Both bounds from the moments of r₁₂: masses 3/2 and 1 with the repulsion e^(−r/10)/(6r)

In the 3D continuum, two particles around a fixed centre have, in scaled units,
H = p₁²/3 + p₂²/2 − 1/r₁ − 1/r₂ + V, with V = e^(−r₁₂/10)/(6r₁₂).
Bound the lowest energy E.

Final and intermediate bounds are rounded outwards (lower ones down, upper ones up), with their terms rounded in the safe direction and Δ down. Gaps come from the printed bounds.

1. The bare state. Without V the ground state is φ = exp(−3r₁/2 − r₂), at −5/4, and the next level is 3/8 higher. That alone gives E ≥ −1.25. Convolving the two clouds gives u = r₁₂ the density −(20.736u − 12.96u²)e^(−2u) + (20.736u + 8.64u²)e^(−3u), so
⟨u⟩ = 1.852, ⟨u²⟩ = 13/3, ⟨u³⟩ = 27491/2250, ⟨u⁴⟩ = 725/18;
⟨ue^(u/10)⟩ ≈ 2.35383, ⟨u²e^(u/10)⟩ ≈ 5.78484, ⟨u³e^(u/10)⟩ ≈ 17.1277, ⟨u⁴e^(u/10)⟩ ≈ 59.2890, ⟨u⁵e^(u/10)⟩ ≈ 234.932;
⟨e^(−u/10)/u⟩ ≈ 0.652586, ⟨e^(−u/10)⟩ ≈ 0.834586, ⟨ue^(−u/10)⟩ ≈ 1.47363, ⟨u²e^(−u/10)⟩ ≈ 3.29003, ⟨u³e^(−u/10)⟩ ≈ 8.85417.

2. Lower bounds. For any f(u), write ⟨f⟩φ as fφ plus a part orthogonal to φ. A state's overlap with the first is limited by its ⟨V⟩, and with the second by its excitation energy, through Cauchy–Schwarz. So E ≥ −5/4 + Δ whenever 0 < Δ < 3/8 and ⟨f⟩²/Δ ≥ ⟨f²/V⟩ + Var f/(3/8 − Δ).
f = 1 is Bazley's choice: ⟨1/V⟩ ≤ 14.123 allows Δ = 0.07080, so E ≥ −1.1792.
f = 1 − 0.2u: f² = 1 − 0.4u + 0.04u², ⟨f⟩ ≥ 0.6296, ⟨f²/V⟩ ≤ 4.3501 and Var f ≤ 0.03614. As 0.6296²/0.08855 ≥ 4.3501 + 0.03614/(3/8 − 0.08855), E ≥ −1.16145.
f = 1 − 0.38u + 0.04u²: f² = 1 − 0.76u + 0.2244u² − 0.0304u³ + 0.0016u⁴, ⟨f⟩ ≥ 0.46957, ⟨f²/V⟩ ≤ 2.2459 and Var f ≤ 0.03740. As 0.46957²/0.0927 ≥ 2.2459 + 0.03740/(3/8 − 0.0927), E ≥ −1.1573.

3. Upper bounds. The trial state g(u)φ lies ⟨(5/6)g′² + Vg²⟩/⟨g²⟩ above −5/4.
g = 1: E ≤ −5/4 + 0.10877 = −1.14123.
g = 1 + 0.09u: g² = 1 + 0.18u + 0.0081u² and g′² = 0.0081, so E ≤ −5/4 + (0.00675 + 0.13580)/1.3684 ≤ −1.14582.
A quadratic term would gain less than 0.0002 (uncertified).

Result: −1.1573 ≤ E ≤ −1.14582. Relative to the trial energy's rise above step 1, 0.10418, the gaps are 32.0% (constant f), 15.0% (linear f) and 11.0% (quadratic f).

Second case. Two particles around a fixed centre have, in scaled units,
H = p₁²/3 + p₂²/2 − 1/r₁ − 1/r₂ + V, with V = e^(−r₁₂/10)/(10r₁₂).

1. The bare state. Without V the ground state is φ = exp(−3r₁/2 − r₂), at −5/4, and the next level is 3/8 higher. That alone gives E ≥ −1.25. Convolving the two clouds gives u = r₁₂ the density −(20.736u − 12.96u²)e^(−2u) + (20.736u + 8.64u²)e^(−3u), so
⟨u⟩ = 1.852, ⟨u²⟩ = 13/3, ⟨u³⟩ = 27491/2250, ⟨u⁴⟩ = 725/18;
⟨ue^(u/10)⟩ ≈ 2.353829, ⟨u²e^(u/10)⟩ ≈ 5.784844, ⟨u³e^(u/10)⟩ ≈ 17.12773, ⟨u⁴e^(u/10)⟩ ≈ 59.28905, ⟨u⁵e^(u/10)⟩ ≈ 234.9324;
⟨e^(−u/10)/u⟩ ≈ 0.6525855, ⟨e^(−u/10)⟩ ≈ 0.8345863, ⟨ue^(−u/10)⟩ ≈ 1.473628, ⟨u²e^(−u/10)⟩ ≈ 3.290028, ⟨u³e^(−u/10)⟩ ≈ 8.854168.

2. Lower bounds. Now E ≥ −5/4 + Δ whenever 0 < Δ < 3/8 and ⟨f⟩²/Δ ≥ ⟨f²/V⟩ + Var f/(3/8 − Δ).
f = 1 is Bazley's choice: ⟨1/V⟩ ≤ 23.539 allows Δ = 0.04248, so E ≥ −1.20752.
f = 1 − 0.21u: f² = 1 − 0.42u + 0.0441u², ⟨f⟩ ≥ 0.61108, ⟨f²/V⟩ ≤ 6.7953 and Var f ≤ 0.03985. As 0.61108²/0.05396 ≥ 6.7953 + 0.03985/(3/8 − 0.05396), E ≥ −1.19604.
f = 1 − 0.4u + 0.043u²: f² = 1 − 0.8u + 0.246u² − 0.0344u³ + 0.001849u⁴, ⟨f⟩ ≥ 0.44553, ⟨f²/V⟩ ≤ 3.3423 and Var f ≤ 0.04007. As 0.44553²/0.05723 ≥ 3.3423 + 0.04007/(3/8 − 0.05723), E ≥ −1.19277.

3. Upper bounds. The trial state g(u)φ lies ⟨(5/6)g′² + Vg²⟩/⟨g²⟩ above −5/4.
g = 1: E ≤ −5/4 + 0.065259 ≤ −1.18474.
g = 1 + 0.05u: g² = 1 + 0.1u + 0.0025u² and g′² = 0.0025, so E ≤ −5/4 + (0.002084 + 0.073973)/1.1960 ≤ −1.18640.
A quadratic term would gain less than 0.00010 (uncertified).

Result: −1.19277 ≤ E ≤ −1.18640. Relative to the trial energy's rise above step 1, 0.0636, the gaps are 33.2% (constant f), 15.2% (linear f) and 10.0% (quadratic f).

Third case. Two particles around a fixed centre have, in scaled units,
H = p₁²/3 + p₂²/2 − 1/r₁ − 1/r₂ + V, with V = e^(−r₁₂/10)/(20r₁₂).

1. The bare state. As in the last case.

2. Lower bounds. Now E ≥ −5/4 + Δ whenever 0 < Δ < 3/8 and ⟨f⟩²/Δ ≥ ⟨f²/V⟩ + Var f/(3/8 − Δ).
f = 1 is Bazley's choice: ⟨1/V⟩ ≤ 47.077 allows Δ = 0.02124, so E ≥ −1.22876.
f = 1 − 0.22u: f² = 1 − 0.44u + 0.0484u², ⟨f⟩ ≥ 0.59256, ⟨f²/V⟩ ≤ 12.750 and Var f ≤ 0.04373. As 0.59256²/0.02727 ≥ 12.750 + 0.04373/(3/8 − 0.02727), E ≥ −1.22273.
f = 1 − 0.42u + 0.047u²: f² = 1 − 0.84u + 0.2704u² − 0.03948u³ + 0.002209u⁴, ⟨f⟩ ≥ 0.42582, ⟨f²/V⟩ ≤ 6.0827 and Var f ≤ 0.04133. As 0.42582²/0.02923 ≥ 6.0827 + 0.04133/(3/8 − 0.02923), E ≥ −1.22077.

3. Upper bounds. The trial state g(u)φ lies ⟨(5/6)g′² + Vg²⟩/⟨g²⟩ above −5/4.
g = 1: E ≤ −5/4 + 0.032630 = −1.21737.
g = 1 + 0.02u: g² = 1 + 0.04u + 0.0004u² and g′² = 0.0004, so E ≤ −5/4 + (0.0003334 + 0.034328)/1.0758 ≤ −1.21778.
A quadratic term would gain less than 0.00005 (uncertified).

Result: −1.22077 ≤ E ≤ −1.21778. Relative to the trial energy's rise above step 1, 0.03222, the gaps are 34.1% (constant f), 15.4% (linear f) and 9.3% (quadratic f).